Exactly solvable pieces for the spin-2 Heisenberg model on the columnar dimer cubic lattice, J = (1, 2/3, 1/3)

Spins 2 sit on the infinite columnar dimer cubic lattice. Its 3D cell has two sites (A1, A2), and A2(−1,0,0) is A2 shifted by (−1,0,0) cells. Each cell's six bonds form three symmetry classes:
class 1, J₁ = 1: A1–A2 (making dimers)
class 2, J₂ = 2/3: A1–A2(−1,0,0) (making dimers)
class 3, J₃ = 1/3: A1–A1(0,1,0), A1–A1(0,0,1), A2–A2(0,1,0), A2–A2(0,0,1) (making sheets)
H = Σ J Sᵢ·Sⱼ counts each bond once, with ħ = 1. Bound the ground-state energy per site, e.

Decimal bounds are rounded outwards (lower ones down, upper ones up). Gaps and percentages come from the printed numbers.

Let cₖ be the mean of ⟨S·S⟩ over class k. The classes have 1/2, 1/2 and 2 bonds per site, so e = (1/2)c₁ + (1/3)c₂ + (2/3)c₃. An operator inequality on a small piece, averaged over its symmetry copies, constrains c₁, c₂ and c₃ in any state. Minimizing e under such constraints gives a lower bound. A piece's sites are numbered as listed, and a sum of spins shares its letter with its quantum number.

Single bonds allow −6 ≤ c₁, c₂, c₃ ≤ 4, so e ≥ −9, with the optimum c = (−6, −6, −6).

Stars.
(a) On the three-arm star {A1, A2, A1(0,1,0), A1(0,−1,0)}, K = S₂+S₃+S₄ and T = S₁+K give S₁·K = (1/2)T(T+1) − (1/2)K(K+1) − 3, with minimum −14 at (K, T) = (6, 4) (next −12 at (5, 3), then −10 at (4, 2)). Its bonds 1–2 (class 1) and 1–3, 1–4 (class 3) give c₁ + 2c₃ ≥ −14, which the last optimum's −18 violates.
(b) The three-arm star {A1, A2, A1(0,1,0), A2(−1,0,0)} has the levels of (a). Its bonds 1–2 (class 1), 1–4 (class 2) and 1–3 (class 3) give c₁ + c₂ + c₃ ≥ −14, which the last optimum's −18 violates.
By (a) and (b), e = (1/6)(c₁ + 2c₃) + (1/3)(c₁ + c₂ + c₃) ≥ −7/3 − 14/3 = −7, now at c = (−6, −4, −4).

Complete multipartite pieces.
(c) On the square {A1, A2(0,1,0), A2, A1(0,1,0)} (opposite corners first), K = S₁+S₂, L = S₃+S₄ and T = K+L give K·L = (1/2)T(T+1) − (1/2)L(L+1) − (1/2)K(K+1), with minimum −20 at (K, L, T) = (4, 4, 0) (next −19 at (4, 4, 1)). Its bonds 1–3, 2–4 (class 1) and 1–4, 2–3 (class 3) give 2c₁ + 2c₃ ≥ −20, which the last optimum's −20 just meets.
They gain nothing, as c = (−6, −4, −4) still satisfies all 3 inequalities kept for these pieces. The others are 4c₃ ≥ −20, from equal weights on the square {A1, A1(0,1,1), A1(0,1,0), A1(0,0,1)} (opposite corners first); and 2c₂ + 2c₃ ≥ −20, from equal weights on the square {A1, A2(−1,1,0), A1(0,1,0), A2(−1,0,0)} (opposite corners first).

Trial states give upper bounds.
Put A2 down and A1 up, reversing with each step along the second or third axis. Then 1 of 1, 1 of 1 and 4 of 4 bonds are antiparallel, so c = (−4, −4, −4) and e ≤ −6.
On each antiparallel bond, with i up and j down, now apply exp(−2iθ SˣᵢSʸⱼ), and write s = sin θ, u = cos θ. These gates commute, and a partner of spin S shortens a site's mean spin by u^(2S). Summing 2S over a site's partners gives m = 24. With g = uᵐ⁻¹, a gated bond's ⟨S·S⟩ is multiplied by gᵢgⱼ + s(gᵢ + gⱼ):
  c₁ = −4u⁴⁶ − 8su²³
  c₂ = −4u⁴⁶ − 8su²³
  c₃ = −4u⁴⁶ − 8su²³
At s = 0.04, c ≈ (−4.1695, −4.1695, −4.1695) and e ≤ −6.2542.

Each row keeps the pieces above it, except in the last column. Gaps run from the exact fractions above to the −6.2542 of the gated state, relative to its magnitude.
pieces added | inequalities kept for these pieces (the strongest for each left side) | e ≥ | gap | e ≥ from these and single bonds
single bonds | 6 | −9.0000 | 44% | −9.0000
stars | 13 | −7.0000 | 12% | −7.0000
complete multipartite pieces | 3 | −7.0000 | 12% | −7.6667
The last column also rests on:
  for complete multipartite pieces, e = (1/6)c₂ + (1/4)(2c₁ + 2c₃) + (1/12)(2c₂ + 2c₃) ≥ −1 − 5 − 5/3 = −23/3
Of the inequalities kept in all rows together, eleven aren't printed above, as no bound in the table needs them.

So −7.0000 ≤ e ≤ −6.2542. The gated state leaves slack 1.4915 in (a) and 1.4915 in (b). Multiplied by 1/6 and 1/3, that is 33% and 67% of the gap of 0.7458. With e ≤ −6.2542, single bonds and the lettered inequalities force c₁ ≤ −0.508; c₂ ≤ −1.762; c₃ ≤ −1.881.

Varying J₃ alone also uses:
  c₁ + c₂ ≥ −10, from equal weights on the two-arm star {A1, A2, A2(−1,0,0)}
  4c₃ ≥ −18, from equal weights on the four-arm star {A1, A1(0,1,0), A1(0,−1,0), A1(0,0,1), A1(0,0,−1)}
  c₁ + 4c₃ ≥ −22, from equal weights on the five-arm star {A1, A2, A1(0,1,0), A1(0,−1,0), A1(0,0,1), A1(0,0,−1)}
  c₁ + c₂ + 4c₃ ≥ −26, from equal weights on the six-arm star {A1, A2, A1(0,1,0), A1(0,−1,0), A1(0,0,1), A1(0,0,−1), A2(−1,0,0)}
The bound is then a broken line:
J₃ | optimal c | e ≥
0 to 1 | (−6, −4, −4) | −13/3 − 8J₃
1 to 2 | (−4, −4, −9/2) | −10/3 − 9J₃